The 2pπ level of NLi⁹⁺ at R = 2.5 bohr

An electron in ℝ³ has H = −½Δ − 7/r_A − 3/r_B in atomic units, with A and B fixed 2.5 apart. In ξ = (r_A+r_B)/2.5 and η = (r_B−r_A)/2.5, 2pπ has axial angular momentum m = 1, no node in ξ and no node in η. We enclose the 2pπ eigenvalue E.

Bounds are rounded outwards (lower ones down, upper ones up). Gaps and percentages come from the printed numbers, unless stated otherwise.

At R = 0 the level is the 2p state of charge 10, at −25/2. At large R, 2pπ becomes A's n = 2 parabolic state with n₁ = 0, n₂ = 0, at −49/8. The multipole series −49/8 − 3/R + 18/(49R³) estimates −7.3015, without proof.

With E = −(8/25)p², 2r_Ar_B(H−E) splits into
X = −∂(ξ²−1)∂ + 1/(ξ²−1) + p²(ξ²−1) − 25ξ on ξ > 1 and Y = −∂(1−η²)∂ + 1/(1−η²) + p²(1−η²) − 10η on |η| < 1.
Let α be X's lowest eigenvalue, and β Y's lowest. Both grow with p, and they cancel at the p of 2pπ. So any p and λ with α ≥ λ ≥ −β prove E ≥ −(8/25)p², and the reverse inequalities prove the reverse.

For a lower bound take p = 4.83 and λ = −9, and put ν = 25/2p = 1250/483 and x = 9.66(ξ−1). Expand in Laguerre functions, f = √x e^(−x/2) Σ cₖLₖ⁽¹⁾(x), whose squared norms go as the binomials C(k+1,1). X is the diagonal 19.32(k+1) − ν(ν−1) − 25, plus D†D with D = x d/dx + x/2 − 767/483, minus 4.83/(x+19.32). D†D is a sum of squares that link neighbouring k. The last term is −1/4 plus more squares, since f²x/(x+19.32) is the minimum of (f−d)² + xd²/19.32 over a second series d with coefficients dₖ. Dropping the squares that reach k ≥ 2 can only lower X + 9. It leaves a diagonal tail ≥ 37.6 and this form, exact in the proof and rounded here:
−1.040c₀² + 36.56c₁² + (1.088c₀ + 2c₁)² + 0.25(c₀ − d₀)² + 0.5(c₁ − d₁)² + 0.02588(d₀ − d₁)².
Gaussian elimination, here and below on the exact form, gives the pivots 0.276 (d₀), 0.167 (c₀), 0.520 (d₁), 12.7 (c₁). Each negative one counts an eigenvalue under λ, and with no negative pivot, α ≥ −9.

On series Σ (2l+1)uₗPₗ⁽¹⁾(η) of associated Legendre functions, Y − 9 has the form Σ C(l+1,2)[(2l+1)(l²+l−19)uₗ² + 10(l+2)(uₗ−uₗ₊₁)² + 23.3289(l+2)(l+3)(uₗ−uₗ₊₂)²/(2l+3)]. Dropping the squares that reach l ≥ 7 leaves a tail ≥ 37 and this symmetric 6×6 band matrix:
l | diagonal | to l+1 | to l+2 | pivot
1 | 34.99 | −30 | −55.99 | 35.0
2 | 155.0 | −120 | −200.0 | 129
3 | 648.6 | −300 | −466.6 | 341
4 | 2081 | −600 | −890.7 | 851
5 | 3932 | −1050 | – | 1095
6 | 8220 | – | – | 1666
With no negative pivot, β ≥ 9 and E ≥ −(8/25)(4.83)² ≥ −7.47.

For an upper bound keep every square, but set the coefficients with k ≥ 2 or l ≥ 7 to zero, which can only raise α and β. At p = 4.76, λ = −9.2 and ν = 625/238, X + 9.2 gives
−1.280c₀² + 35.52c₁² + (1.126c₀ + 2c₁)² + 2(0.1261c₁)² + 0.25(c₀ − d₀)² + 0.5(c₁ − d₁)² + 0.02626(d₀ − d₁)² + 0.07878d₁²,
which is about −2.7 at (d₀, c₀, d₁, c₁) = (7, 10, 0, −1), so α < −9.2. Y − 9.2 gives Σ C(l+1,2)[(2l+1)(l²+l−19.2)uₗ² + 10(l+2)(uₗ−uₗ₊₁)² + 22.6576(l+2)(l+3)(uₗ−uₗ₊₂)²/(2l+3)], which is about −3304 at (u₁, u₂, u₃, u₄, u₅, u₆) = (100, 59, 28, 11, 4, 1). So β < 9.2 and E < −7.25.

Keeping N Laguerre and L Legendre terms, and tuning p, gives these bounds on E. The spreads are the distances between the two bounds on α, and on β, at the true p.
N | L | α spread | β spread | lower | upper | gap/(−E) | time
0 | 0 | – | – | −23.1 | none | – | 6 ms
2 | 2 | 8×10⁻⁵ | 20 | −19.4 | −5.8 | 186% | 7 ms
2 | 4 | 8×10⁻⁵ | 6 | −10.7 | −7.0 | 51% | 7 ms
2 | 6 | 8×10⁻⁵ | 0.3 | −7.43 | −7.30 | 1.8% | 7 ms
2 | 8 | 8×10⁻⁵ | 0.004 | −7.3099 | −7.3083 | 0.022% | 7 ms
2 | 10 | 8×10⁻⁵ | 2×10⁻⁵ | −7.308497 | −7.308460 | 0.00051% | 9 ms
3 | 12 | 2×10⁻⁷ | 5×10⁻⁸ | −7.308464289 | −7.308464196 | 1.3×10⁻⁶% | 7 ms
The first row, with no squares, solves 4p + 12.5/p − 156.25/p² = 33.25. With long cuts but one whole group of squares omitted, the bound is −15.8 without p²(1−η²) (116% too low), −8.20 without 10(1−η) (12% too low), −7.67 without D†D (4.9% too low) and −7.3172 without the differences of the dₖ (0.12% too low). The estimate −7.3015 was 0.095% too high.

Uncertified, the eigenfunctions of X and Y for 2pπ have ⟨ξ⟩ = 1.234, ⟨ξ²⟩ = 1.548, ⟨η⟩ = 0.778 and ⟨η²⟩ = 0.630. So ⟨1/r_A⟩ = (4/5)(1.234 + 0.778)/(1.548 − 0.630) = 1.75, ⟨1/r_B⟩ = (4/5)(1.234 − 0.778)/(1.548 − 0.630) = 0.397. Their unrounded values give ⟨−½Δ⟩ = 6.15 and, by the virial theorem, dE/dR = 0.46.

Changing the number of η nodes from 0, cuts that reach a gap of 0.01% before rounding give:
level | ξ, η nodes | p | N | L | E
2pπ | 0, 0 | 4.8 | 2 | 9 | [−7.3086, −7.3084]
3dπ | 0, 1 | 3.7 | 3 | 8 | [−4.2637, −4.2632]
4fπ | 0, 2 | 3.2 | 3 | 9 | [−3.3647, −3.3646]
5gπ | 0, 3 | 2.7 | 4 | 9 | [−2.2531, −2.2530]
6hπ | 0, 4 | 2.2 | 5 | 9 | [−1.4845, −1.4844]